⁴⁶Ti in Elliott's model with spin–orbit coupling and pairing: Casimir bounds

⁴⁶Ti is modelled as two protons and four neutrons in the pf shell, a finite basis of ten oscillator orbitals, outside ⁴⁰Ca. In MeV,
H = −0.01 Q·Q − 0.5 Σl·s − 0.2 P,
where Q = Σ √(16π/5) r²Y₂ is Elliott's quadrupole operator within the shell (oscillator length 1), Σl·s is the spin–orbit coupling, and P is isovector pairing, which has the eigenvalue 10 on one fully coherent L = S = 0 pair. Bound the ground-state energy E.

Bounds are rounded outwards (lower ones down, upper ones up). Gaps come from the printed numbers.

E is at least the sum of the terms' separate minima, which group theory bounds. Q·Q = 4C − 3L(L + 1) ≤ 4C, with the SU(3) Casimir C = λ² + μ² + λμ + 3λ + 3μ. The orbital symmetry is a Young diagram of 6 boxes, with at most four columns (for the four spin–isospin states), the first two holding at least 4. Its greatest C comes from giving its rows to orbitals (n_z, n_x, n_y) in an extreme order, with λ = Σ(n_z − n_x) and μ = Σ(n_x − n_y). For [4 2],
4·(3,0,0) + 2·(2,1,0) = (16, 2, 0), so (λ, μ) = (14, 2) and C = 276.
The best eight of the nine diagrams are:
diagram | quanta | (λ, μ) | C | −0.04 C
[4 2] | (16, 2, 0) | (14, 2) | 276 | −11.04
[4 1 1] | 4·(3,0,0) + (2,1,0) + (2,0,1) = (16, 1, 1) | (15, 0) | 270 | −10.8
[3 3] | 3·(3,0,0) + 3·(2,1,0) = (15, 3, 0) | (12, 3) | 234 | −9.36
[3 2 1] | 3·(3,0,0) + 2·(2,1,0) + (2,0,1) = (15, 2, 1) | (13, 1) | 225 | −9
[3 1 1 1] | 3·(3,0,0) + (2,1,0) + (2,0,1) + (1,2,0) = (14, 3, 1) | (11, 2) | 186 | −7.44
[2 2 2] | 2·(3,0,0) + 2·(2,1,0) + 2·(2,0,1) = (14, 2, 2) | (12, 0) | 180 | −7.2
[2 2 1 1] | 2·(3,0,0) + 2·(2,1,0) + (2,0,1) + (1,2,0) = (13, 4, 1) | (9, 3) | 153 | −6.12
[2 1 1 1 1] | 2·(3,0,0) + (2,1,0) + (2,0,1) + (1,2,0) + (1,1,1) = (12, 4, 2) | (8, 2) | 114 | −4.56

Next, l·s is 3/2 in f7/2, 1/2 in p3/2, −1 in p1/2 and −2 in f5/2. Filling in that order with protons and with neutrons, Σl·s ≤ [2·(3/2)] + [4·(3/2)] = 9. The SO(5) quasi-spin Casimir gives P = (6 − v)(40 − v)/8 + [t(t + 1) − T(T + 1)]/2, when v nucleons of isospin t are unpaired. For T ≥ 1, its greatest values are 29 at (v, t, T) = (0, 0, 1), 24 at (0, 0, 3), 19 at (2, 1, 1), 17 at (2, 1, 2) and 16 at (2, 0, 2). Together, E ≥ −11.04 − 0.5·9 − 0.2·29 = −21.34 MeV.

The density-matrix conditions DQG (⟨O†O⟩ ≥ 0 for O quadratic in the nucleon operators) and T1, T2 (⟨O†O + OO†⟩ ≥ 0 for cubic O), averaged over isospin with ⟨T²⟩ ≥ 2, treat the terms together. The caps Q·Q ≤ 1104, Σl·s ≤ 9 and P ≤ 29 can be added to them. Gaps to the best upper bound are shares of the quadrupole energy's cap, 11.04 MeV, and the relaxations' means are uncertified.
method | bound | gap | ⟨Q·Q⟩ | ⟨Σl·s⟩ | ⟨P⟩ | time
separate minima | ≥ −21.34 | 61% | – | – | – | –
DQG | ≥ −17.94 | 30% | 1094.79 | 3.55 | 26.08 | 0.3 s
DQG, caps | ≥ −17.94 | 30% | 1094.78 | 3.55 | 26.08 | 0.3 s
DQG, T1, T2 | ≥ −16.12 | 13% | 1021.57 | 3.60 | 20.49 | 26 s
DQG, T1, T2, caps | ≥ −16.12 | 13% | 1021.57 | 3.60 | 20.49 | 32 s
Hartree–Fock | ≤ −12.45 | – | 920.59 | 4.90 | 4.00 | 0.2 s
diagonalization | ≤ −14.65 | – | 909.91 | 4.40 | 16.79 | 4 s

With T1 and T2, the caps add nothing to these digits. In the best trial state, the terms fall short of their caps by 0.01·(1104 − 909.91) ≈ 1.94 MeV (Q·Q), 0.5·(9 − 4.40) ≈ 2.30 MeV (Σl·s) and 0.2·(29 − 16.79) ≈ 2.44 MeV (P). In all, −16.12 ≤ E ≤ −14.65 MeV, with the lower bound from the row for DQG, T1 and T2, whose own certificate isn't printed. Since no other term can pass its cap, the ground state has ⟨Q·Q⟩ ≥ (14.65 − 0.5·9 − 0.2·29)/0.01 ≥ 435.